Choosing moments to bound the energy of the 2-vinylallyl radical in the Hubbard model

The molecule is C₅H₇, with the SMILES [CH2]C(=C)C=C. Its five carbons, numbered in that order, have one π orbital each, and the four bonds are 1–2–3, 4–5 and 2–4. The Hamiltonian is H = −t Σ hᵢⱼ + U Σ nᵢ↑nᵢ↓, where hᵢⱼ = Σσ (c†ᵢσ cⱼσ + h.c.) hops along a bond. Here t = 1 and U = 4, so energies are in units of t.

E₀ is the lowest energy of this finite lattice model with five π electrons. Which of 11 families of constraints raise a lower bound on it most cheaply?

Bounds are rounded outwards (lower ones down, upper ones up), and in the table of candidates, shares between 1.5% and 2% are rounded down. Unless stated otherwise, gaps and percentages come from the printed numbers.

The Hückel levels are ±1.848, ±0.765 and 0, so five free electrons leave an open shell, with one in the orbital at 0, at a total of −5.23. With the interaction, the best determinant found gives E₀ ≤ −1.87039, and a numerical eigenvector of spin 1/2 over 100 determinants gives E₀ ≤ −2.34461. Their difference, 0.47422, serves as the correlation energy.

A ground state chosen with total Sᶻ = ½ makes the matrix ⟨A†B⟩ positive semidefinite for A, B in any list of operators, and has ⟨A†(Σnᵢ − 5)⟩ = ⟨A†(Sᶻ − ½)⟩ = 0, so the least ⟨H⟩ under these conditions is a lower bound. The first list has 1, cᵢσ, nᵢ, nᵢ↑nᵢ↓, cᵢ↑cᵢ↓, the spins Sᵢ and their adjoints. Operators that lead to an impossible sector are set to annihilate the state. Averaging over particle–hole conjugation and the symmetry (1↔3) leaves 63 unknown moments, and the bound is −5.22626, which up to rounding is no better than dropping the interaction. No state has the optimal moments found. They make atom 2 empty, single and double with probabilities p₀ = 0.000, p₁ = 1.000 and p₂ = 0.000, for which Cauchy–Schwarz limits √(⟨h₁₂⟩² + ⟨h₂₃⟩² + ⟨h₂₄⟩²) to √(8p₁)(√p₀ + √p₂) = 0.00, yet they have √(1.307² + 1.307² + 0.765²) = 2.00.

At atom 2 the equations of motion are
  [c₂↑, H] = −c₁↑ − c₃↑ − c₄↑ + 4n₂↓c₂↑,
  [n₂↓c₂↑, H] = 4n₂↓c₂↑ − (n₂↓c₁↑ − S⁻₂c₁↓ + c†₁↓c₂↑c₂↓) − (n₂↓c₃↑ − S⁻₂c₃↓ + c†₃↓c₂↑c₂↓) − (n₂↓c₄↑ − S⁻₂c₄↓ + c†₄↓c₂↑c₂↓).
They suggest some of these 11 candidates, each taken together with adjoints, spin-rotated images and i ↔ j:
- Hubbard operators: nᵢ↓cᵢ↑ on the 5 atoms
- bond hops: c†ᵢσ cⱼσ′ on the 4 bonds
- bond pairs: cᵢσ cⱼσ′ on the 4 bonds
- spin-dressed electrons: Sᶻᵢcⱼ↑ + S⁻ᵢcⱼ↓ on the 4 bonds
- charge-dressed electrons: nᵢcⱼ↑ on the 4 bonds
- pair-dressed holes: c†ⱼ↓cᵢ↑cᵢ↓ on the 4 bonds
- spin twists: Sᵢ×Sⱼ on the 4 bonds
- distant pairs: cᵢσ cₖσ′ on the 4 pairs i, k two bonds apart
- three-site operators: the spin-½ parts of c†cc, one factor per atom, on the 4 connected triples
- three-site density matrices: ρ ⪰ 0 on the 4 connected triples
- stationarity conditions: ⟨[H, A†B]⟩ = 0, true of any eigenstate, for A and B of the form cᵢ↑ or nᵢ↓cᵢ↑

Each round tries every candidate left. The table gives the share of the remaining gap that it closes, and in brackets the moments that it adds. Of those that close at least 2% and a third of the round's largest share, the best per added moment is kept. A row ends when its family is kept. We stop after six rounds. Figures for sets whose bounds aren't printed use unrounded values.

candidate | round 1 | round 2 | round 3 | round 4 | round 5 | round 6
Hubbard operators | 91% (20)
bond hops | 92% (52) | 29% (46) | 34% (33)
bond pairs | 73% (25) | 0% (19) | 0% (16) | 3% (10) | 1.8% (5) | 1.8% (5)
spin-dressed electrons | 0% (41) | 76% (46)
charge-dressed electrons | 74% (36) | 28% (41) | 12% (51) | 24% (43) | 8% (20) | 10% (20)
pair-dressed holes | 64% (31) | 17% (39) | 8% (54) | 27% (48) | 13% (20) | 20% (20)
spin twists | 0% (18) | 0% (18) | 27% (15) | 23% (24) | 34% (8)
distant pairs | 13% (23) | 0% (18) | 11% (18) | 3% (12) | 0% (12) | 0% (12)
three-site operators | 0% (131) | 12% (163) | 66% (200) | 54% (176) | 17% (125) | 19% (123)
three-site density matrices | 99% (242) | 94% (225) | 90% (191) | 89% (172)
stationarity conditions | 0% (25) | 1% (16) | 2% (16) | 7% (13) | 24% (7) | 17% (7)

round | added | moments | largest block | seconds for the kept set | E₀ ≥ | gap/correlation energy
1 | Hubbard operators | 83 | 8 | 0.06 | −2.60476 | 55%
2 | spin-dressed electrons | 129 | 14 | 0.1 | −2.40789 | 13%
3 | bond hops | 162 | 14 | 0.1 | −2.38652 | 8.8%
4 | three-site density matrices | 334 | 14 | 0.6 | −2.34917 | 0.96%
5 | spin twists | 342 | 17 | 0.6 | −2.34764 | 0.64%
6 | stationarity conditions | 349 | 17 | 0.6 | −2.34712 | 0.53%

The spin-dressed electrons work together with the Hubbard operators: they raise the bound by under 0.001 in round 1, but by 0.19687 in round 2. Once the Hubbard operators are in, the gain from three-site density matrices falls from 2.859 to 0.244. Leaving one family out of the final set multiplies its gap by 1.55 (Hubbard operators), 2.4 (spin-dressed electrons), 1.76 (bond hops), 11 (three-site density matrices), 1.38 (spin twists) and 1.21 (stationarity conditions).

Here are some uncertified moments of the optima found, beside the symmetry-averaged trial state's. Spin correlations are left out where the energy needn't fix them yet.

moment | round 1 | round 2 | round 6 | trial state
⟨n₁↑n₁↓⟩ | 0.045 | 0.054 | 0.057 | 0.057
⟨n₂↑n₂↓⟩ | 0.126 | 0.117 | 0.118 | 0.118
⟨n₄↑n₄↓⟩ | 0.092 | 0.096 | 0.095 | 0.096
⟨n₅↑n₅↓⟩ | 0.058 | 0.071 | 0.074 | 0.074
⟨h₁₂⟩ | 1.002 | 0.973 | 0.993 | 0.993
⟨h₂₄⟩ | 0.864 | 0.736 | 0.632 | 0.629
⟨h₄₅⟩ | 1.204 | 1.294 | 1.330 | 1.332
⟨S₁·S₂⟩ | – | −0.344 | −0.349 | −0.349
⟨S₂·S₄⟩ | – | −0.216 | −0.132 | −0.130
⟨S₄·S₅⟩ | – | −0.547 | −0.563 | −0.563

With the multipliers checked in interval arithmetic, the families kept give −2.34712 ≤ E₀ ≤ −2.34461. For other values of U, here is the bracket with the first list and Hubbard operators, and the share of it that one more family closes.

U | 1 | 2 | 8 | 16
E₀ ≤ | −4.214 | −3.417 | −1.347 | −0.703
E₀ ≥ | −4.255 | −3.551 | −1.620 | −0.884
bond hops | 17% | 25% | 23% | 16%
bond pairs | 0% | 0% | 1% | 4%
spin-dressed electrons | 73% | 76% | 76% | 79%
charge-dressed electrons | 56% | 43% | 22% | 18%
pair-dressed holes | 37% | 30% | 10% | 7%
spin twists | 0% | 0% | 0% | 0%
distant pairs | 0% | 0% | 0% | 0%
three-site operators | 17% | 16% | 8% | 3%
three-site density matrices | 81% | 88% | 97% | 98%
stationarity conditions | 1% | 1% | 2% | 4%